Frustrating spins 1/2 on an octagonal bipyramid

All 10 sites have spin s = 1/2. H = Σ J Sᵢ·Sⱼ over 24 bonds:
J = 1 on 1–2, 1–8, 2–9, 2–10, 3–4, 3–9, 3–10, 4–5, 5–9, 5–10, 6–9, 6–10, 7–9, 7–10, 8–9, 8–10
J = x on 1–9, 1–10, 2–3, 4–9, 4–10, 5–6, 6–7, 7–8
As x rises from 0, bound the first point x* at which the ground state's total spin changes.

Bounds are rounded outwards (lower ones down, upper ones up), and the intercepts and slopes of the states' lines are rounded up. Percentages come from the printed bounds.

Write H = A + xB. For x ≤ 0, Lieb–Mattis applies to the sublattices {1,4,9,10} and {2,3,5,6,7,8}, of spins 4×1/2 = 2 and 6×1/2 = 3, so S = 1. Let E be the lowest energy with S = 1, and F that of the other 5 sectors. Certified diagonalization (<0.1 s) gives, at x = 0:
S | multiplets | energy ≥ | slope ⟨B⟩ ≤
0 | 42 | −4.812 | 0.333
1 | 90 | −5.718 | 1.722
2 | 75 | −4.639 | 1.553
3 | 35 | −3.206 | 0.842
4 | 9 | −0.130 | 1.474
The one sector left out has energy ≥ 3.999.

Split B into solvable pieces, with S(…) summing spins:
  S(1,4)·S(9,10) ≥ −1×(1 + 1) = −2
  0.5 S₆·S(5,7) ≥ −0.5×(1/2)×(1 + 1) = −0.5; likewise S₇·S(6,8)
  S₂·S₃ ≥ −(1/2)×(1/2 + 1) = −0.75
  0.5 S₅·S₆ ≥ −0.5×(1/2)×(1/2 + 1) = −0.375; likewise S₇·S₈
Pairs in several pieces get their full J: 2×0.5 = 1 on 5–6, 6–7 (and pairs equivalent by symmetry). So B ≥ −2 − 2×0.5 − 0.75 − 2×0.375 = −4.5. By Weyl, F ≥ −4.812 − 4.5x while E's state at x = 0 gives E ≤ −5.717 + 1.722x, so x* ≥ 0.905/6.222 ≥ 0.145.

E and F are concave, so they lie above their chords and below their states' lines ⟨A⟩ + x⟨B⟩. The spin holds while one of E's lines is under F's chords, and has changed once one of F's lines is under E's chords. A coarse scan first finds the spin changed at x = 1, so start there.
x = 1: E ≥ −4.802 with line −3.15 − 1.65x, and F ≥ −5.129 (S = 0) with line −3.064 − 2.064x.
  −5.717 + 1.722x minus F's chord is −0.905 at 0 and 1.134 at 1, so x* ≥ 1×0.905/2.039 ≥ 0.44.
  −3.064 − 2.064x minus E's chord is 2.654 at 0 and −0.326 at 1, so x* ≤ 1×2.654/2.98 ≤ 0.90.
x = 0.7: E ≥ −4.715 with line −5.278 + 0.807x, and F ≥ −4.804 (S = 0) with line −4.496 − 0.438x.
  −5.278 + 0.807x minus F's chord is −0.466 at 0 and 0.0909 at 0.7, so x* ≥ 0.7×0.466/0.5569 ≥ 0.585.
  −4.496 − 0.438x minus E's chord is 1.222 at 0 and −0.0876 at 0.7, so x* ≤ 0.7×1.222/1.3096 ≤ 0.654.
x = 0.6: E ≥ −4.813 with line −5.486 + 1.124x, and F ≥ −4.771 (S = 0) with line −4.626 − 0.24x.
  [0, 0.6] is safe: at worst, at 0.6, −4.811 < −4.771.
  −5.486 + 1.124x minus F's chord is −0.0406 at 0.6 and 0.1048 at 0.7, so x* ≥ 0.6 + 0.1×0.0406/0.1454 ≥ 0.6279.
  −4.626 − 0.24x minus E's chord is 0.043 at 0.6 and −0.079 at 0.7, so x* ≤ 0.6 + 0.1×0.043/0.122 ≤ 0.6353.
x = 0.64: E ≥ −4.7692 with line −5.4198 + 1.0168x, and F ≥ −4.7817 (S = 0) with line −4.5835 − 0.3095x.
  −5.4198 + 1.0168x minus F's chord is −0.03872 at 0.6 and 0.012652 at 0.64, so x* ≥ 0.6 + 0.04×0.03872/0.051372 ≥ 0.6301.
  −4.5835 − 0.3095x minus E's chord is 0.0438 at 0.6 and −0.01238 at 0.64, so x* ≤ 0.6 + 0.04×0.0438/0.05618 ≤ 0.6312.

So 0.6301 ≤ x* ≤ 0.6312. The width is 0.17% of the lower end, and Weyl's bound reached 23% of that end. To first order in x, S = 0 would cross at (−4.812 + 5.718)/(1.722 − 0.333) ≈ 0.652. Classical spins start to cant near 0.500. Further diagonalization finds a ground state with S = 0 at x = 0.633, 1, 1.5, 2, 3, 5 and 10.